Ising triangular-lattice fragment of five spins with a mode that stretches one bond and shortens another

With Pauli matrices X, Y, Z, and no cut-off on the quanta, whose energy is the unit,
H = h + a†a + gV(a + a†), g = 0.4,
h = 0.25(X₁ + X₂ + X₃ + X₄ + X₅) + Z₁Z₂ + Z₂Z₃ + Z₂Z₅ + Z₃Z₄ + Z₃Z₅,
V = −Z₂Z₃ + Z₃Z₄.
Enclose the lowest energy E.

Bounds are rounded outwards (lower ones down, upper ones up). Gaps come from the printed numbers.

h has the lowest level −3.3817. With |A|² = A†A, dropping |a + gV|² leaves h − 0.16V² ≥ −3.781, where
V² = 2 − 2Z₂Z₄.
The bound ignores the commutators
C = [h, V] = 0.5i(Y₂Z₃ + Z₂Y₃ − Y₃Z₄ − Z₃Y₄),
D = [V, C] = −X₂ − X₄ − 2X₃ + 2Z₂X₃Z₄,
C†C = 1 + 0.5(X₂X₃ − Y₂Y₄ − Z₂Z₄ + X₃X₄).

Eigenstates have ⟨[H, Va]⟩ = ⟨(C − V)a − gV²⟩ = 0. Adding cg times this and its adjoint turns the square into |a + g(1 − c)V − gcC|², and leaves h − g²[(1 + c²)V² − c(1 − c)D + c²C†C]. Its lowest level, a lower bound on E for any c, is at least −3.775 at c = 0.03, −3.772 at 0.05, −3.769 at 0.1, −3.772 at 0.15 and −3.782 at 0.2 (near the best of eleven values tried, 8 ms in all). For c = 0.1 the operator is
h − 0.1616V² + 0.0144D − 0.0016C†C = −0.3248 + 0.25(X₁ + X₅) + 0.2356(X₂ + X₄) + 0.2212X₃ + Z₁Z₂ + Z₂Z₃ + Z₂Z₅ + Z₃Z₄ + Z₃Z₅ − 0.0008(X₂X₃ − Y₂Y₄ + X₃X₄) + 0.324Z₂Z₄ + 0.0288Z₂X₃Z₄.

The adiabatic bound works with the coordinate q = (a + a†)/2 instead. The zero-point energy of an oscillator of frequency κ gives a†a ≥ (1 − κ²)q² − (1 − κ)/2, and what is left can be minimized at each q. The lowest level of h + 0.8qV is concave in q, so it lies above its chords, and its slope is at most 1.6 in size. At q = −1, −0.8, …, 1 it is at least −3.445, −3.404, −3.383, −3.374, −3.371, −3.382, −3.49, −3.765, −4.071, −4.382, −4.696. With κ = 0.3 the worst piece is −3.126 − 1.57q + 0.91q² − 0.35, at q ≈ 0.863, so E ≥ −4.154. A finer grid gives −4.153 at κ = 0.3, and a coherent state at q = 0.8 gives E ≤ −3.741.

Ritz gives −3.579 with 1 quantum, −3.703 with 2, −3.7488 with 4 and −3.7504979 with 8. From below, E ≥ x if every 32×32 pivot Fₙ = h + n − x − (n + 1)g²VFₙ₊₁⁻¹V is positive, where a completed square shows Fₙ ≥ n/2 for large n. With that and Ritz at 16 quanta, E is in [−3.7504982, −3.7504981] (40 ms). Relative to the shift from h's level (≈ 0.369) the gaps are 8.3% (square), 5.0% (commutator) and 109% (adiabatic).

uncertified means | h | V² | D | C†C
lowest level at c = 0 | −3.18 | 3.77 | 1.56 | 1.62
at c = 0.1 | −3.17 | 3.80 | 1.31 | 1.60
Ritz state, with ⟨a†a⟩ ≈ 0.59 | −3.15 | 3.86 | 0.93 | 1.57

As g varies, with the lower bounds on the left:
g | square | commutator (c) | adiabatic (κ) | E | coherent state
0.1 | −3.388 | −3.387 (0.2) | −3.435 (0.9) | [−3.386, −3.385] | −3.382
0.2 | −3.417 | −3.412 (0.15) | −3.587 (0.65) | [−3.406, −3.405] | −3.383
0.3 | −3.533 | −3.524 (0.1) | −3.840 (0.45) | [−3.507, −3.506] | −3.481
0.4 | −3.781 | −3.769 (0.1) | −4.153 (0.3) | [−3.751, −3.750] | −3.741
0.6 | −4.559 | −4.543 (0.05) | −4.979 (0.15) | [−4.524, −4.523] | −4.520
0.8 | −5.668 | −5.646 (0.05) | −6.105 (0.1) | [−5.631, −5.630] | −5.628